Anticommutation bounds for the Kitaev–Ising model on a Möbius ladder with 5 rungs

With Pauli matrices X, Y, Z on 10 sites, H is the sum of
ZᵢZⱼ − 3XᵢXⱼ on i–j = 1–10, 2–7, 3–4, 5–6, 8–9
ZᵢZⱼ − 3YᵢYⱼ on i–j = 1–6, 2–3, 4–9, 5–10, 7–8
−2ZᵢZⱼ on i–j = 1–2, 3–8, 4–5, 6–7, 9–10
Bound its lowest eigenvalue E₀.

Bounds, including those on the stars' eigenvalues, are rounded outwards (lower ones down, upper ones up). Percentages come from the printed bounds.

The 25 terms alone give E₀ ≥ −10×1 − 10×3 − 5×2 = −50. If strings P anticommute in pairs, (Σ cP)² = Σ c². Split H into such groups, and add up their minima:
  −3X₁X₁₀ − 3Y₅Y₁₀ − 2Z₉Z₁₀ ≥ −√22
  −3X₂X₇ − 3Y₂Y₃ − 2Z₁Z₂ ≥ −√22
  −3X₃X₄ − 3Y₄Y₉ − 2Z₄Z₅ ≥ −√22
  −3X₅X₆ − 3Y₁Y₆ − 2Z₆Z₇ ≥ −√22
  −3X₈X₉ − 3Y₇Y₈ − 2Z₃Z₈ ≥ −√22
  the 10 terms left, one by one, ≥ −10
So E₀ ≥ −10×1 − 5×√22 ≥ −33.453.

Halving some terms between two groups does better:
  Z₁Z₁₀ − 1.5Y₅Y₁₀ ≥ −√3.25
  −1.5X₁X₁₀ + Z₁Z₆ ≥ −√3.25
  −1.5X₁X₁₀ − 1.5Y₅Y₁₀ − 2Z₉Z₁₀ ≥ −√8.5
  Z₂Z₇ − 1.5Y₇Y₈ ≥ −√3.25
  −1.5X₂X₇ + Z₂Z₃ ≥ −√3.25
  −1.5X₂X₇ − 1.5Y₂Y₃ − 2Z₁Z₂ ≥ −√8.5
  Z₃Z₄ − 1.5Y₂Y₃ ≥ −√3.25
  −1.5X₃X₄ + Z₄Z₉ ≥ −√3.25
  −1.5X₃X₄ − 1.5Y₄Y₉ − 2Z₄Z₅ ≥ −√8.5
  Z₅Z₆ − 1.5Y₁Y₆ ≥ −√3.25
  −1.5X₅X₆ − 1.5Y₁Y₆ − 2Z₆Z₇ ≥ −√8.5
  −1.5X₅X₆ + Z₅Z₁₀ ≥ −√3.25
  Z₈Z₉ − 1.5Y₄Y₉ ≥ −√3.25
  −1.5X₈X₉ + Z₇Z₈ ≥ −√3.25
  −1.5X₈X₉ − 1.5Y₇Y₈ − 2Z₃Z₈ ≥ −√8.5
So E₀ ≥ −10×√3.25 − 5×√8.5 ≥ −32.606.

Or split H into stars, each with half of each of one site's bonds. Their lowest eigenvalues are at least −3.099 for {1…10}, so E₀ ≥ −30.99.

From above, take a stabilizer state with X₁X₁₀ = X₂X₇ = X₃X₄ = X₅X₆ = X₈X₉ = +1 and Z₁Z₁₀ = Z₂Z₇ = Z₃Z₄ = Z₅Z₆ = Z₈Z₉ = −1. The other 15 terms average 0, as each anticommutes with one of these (Z₁Z₆ with X₁X₁₀, Y₁Y₆ with Z₁Z₁₀, Z₂Z₃ with X₂X₇, Y₂Y₃ with Z₂Z₇, Z₄Z₉ with X₃X₄, Y₄Y₉ with Z₃Z₄, Z₅Z₁₀ with X₁X₁₀, Y₅Y₁₀ with Z₁Z₁₀, …). So E₀ ≤ −5×3 − 5×1 = −20.

Diagonalization certifies −27.18564 ≤ E₀ ≤ −27.18563. Relative to that upper bound, the groups are 20% off, the stars 14% and the stabilizer state 26%. A moment bound minimizes ⟨H⟩ requiring only ⟨O†O⟩ ≥ 0, for O in the span of 1 and:
  the 30 single Paulis (51 moments after symmetry): E₀ ≥ −47.411, 74% off
  the 25 terms, knowing only which anticommute (Lovász): E₀ ≥ −31.292, 15% off
  the terms, with their true products (154 moments): E₀ ≥ −29.922, 10% off
  + all strings on a site or bond (507 moments, 0.2 s): E₀ ≥ −28.062, 3.2% off
  + products of touching terms (1048 moments, 1 s): E₀ ≥ −27.271, 0.31% off
  + products of any two terms (3135 moments, 29 s): E₀ ≥ −27.1857, <0.001% off

Uncertified means of each type of term:
term | Lovász | last relaxation | a ground state
ZZ on 1–10, 2–7, 3–4, … | −0.801 | −0.601 | −0.601
XX | 0.599 | 0.603 | 0.603
ZZ on 1–6, 2–3, 4–9, … | −0.801 | −0.608 | −0.608
YY | 0.599 | 0.606 | 0.606
ZZ on 1–2, 3–8, 4–5, … | 0.532 | 0.300 | 0.300